The low levels of HeH₃⁴⁺ as an uneven chain

Nuclei 1–4, of charges 1, 1, 1, 2, are fixed on the z axis at 0, 0.5, 1.25 and 2. An electron in ℝ³, at distances r₁, …, r₄ from them, has H = −½Δ − 1/r₁ − 1/r₂ − 1/r₃ − 2/r₄ in atomic units. Which levels lie below −1.53125, and in what order?

Bounds are rounded outwards (lower ones down, upper ones up). Gaps come from the printed bounds.

The point group is C∞v, and no two sites are equivalent. Sectors with axial angular momentum 0, 1, 2 are σ, π, δ; π is 2-fold. The second level of σ is called 2σ. One s orbital on each of the 4 sites spans 4×σ, and the 12 p orbitals span 4×σ and 4×π.

The table gives the distances Rᵢⱼ and, from their unrounded values, the potential of the other charges Zⱼ and ⟨H⟩ (rounded up) in each nucleus's own 1s orbital.
site | to 1 | to 2 | to 3 | to 4 | Σ Zⱼ/Rᵢⱼ | 1s energy
1 | 0 | 0.5 | 1.25 | 2 | 3.80 | −2.99
2 | 0.5 | 0 | 0.75 | 1.5 | 4.67 | −3.37
3 | 1.25 | 0.75 | 0 | 0.75 | 4.80 | −3.59
4 | 2 | 1.5 | 0.75 | 0 | 2.50 | −4.32

By Birman–Schwinger, the levels below −(1.75)²/2 are as many as the eigenvalues above 1.75 of Σ ZᵢPᵢₙ/n, where Zᵢ is site i's charge and Pᵢₙ projects on its shell n of Sturmians (hydrogen orbitals with exponent 1.75) in the inner product of −½Δ + 1.53125. Past shell N, replacing 1/n by 0 can only lower that count, and by 1/(N+1) only raise it. The larger count is finite once 5/(N+1) < 1.75, from N = 2 on. Interval arithmetic gives these numbers of levels in each sector, and of states in all:
N | σ | π | others | states | time
2 | 2–7 | 0–2 | 0 | 2–11 | 10 ms
3 | 3–5 | 1 | 0 | 5–7 | 20 ms
4 | 3–4 | 1 | 0 | 5–6 | 20 ms
6 | 4 | 1 | 0 | 6 | 30 ms
Once angular momentum 3 has no level, the centrifugal term empties all higher ones. So exactly 6 states, not counting spin, lie below −1.53125.

Moving the exponent from 1.75 until a count changes encloses each level E.
level | N=4 (70 ms) | N=8 (0.1 s) | N=20 (1.5 s) | functions | last gap/(−E)
1σ | [−4.86, −4.65] | [−4.805, −4.775] | [−4.7951, −4.7921] | 840 | 0.06%
2σ | [−3.68, −3.36] | [−3.593, −3.549] | [−3.5795, −3.5759] | 840 | 0.1%
3σ | [−2.10, −1.84] | [−2.012, −1.985] | [−2.0038, −2.0021] | 840 | 0.08%
4σ | [−1.79, −1.50] | [−1.697, −1.654] | [−1.6827, −1.6791] | 840 | 0.2%
1π | [−2.226, −2.167] | [−2.2146, −2.2109] | [−2.213774, −2.213674] | 760 | 0.005%
Of 4 pairs of levels in different sectors, these columns order 4, 4 and 4. N = 20 proves 1σ < 2σ < 1π < 3σ < 4σ.

The first excitation, to 2σ, costs between 1.21 and 1.22.

With all lengths times 2, N = 20 gives 1σ in [−3.334, −3.319], 2σ in [−2.6879, −2.6838], 1π in [−1.64269, −1.64242], 3σ in [−2.0884, −2.0818] and 4σ in [−1.3359, −1.3320]. So on the way 1π crosses 3σ.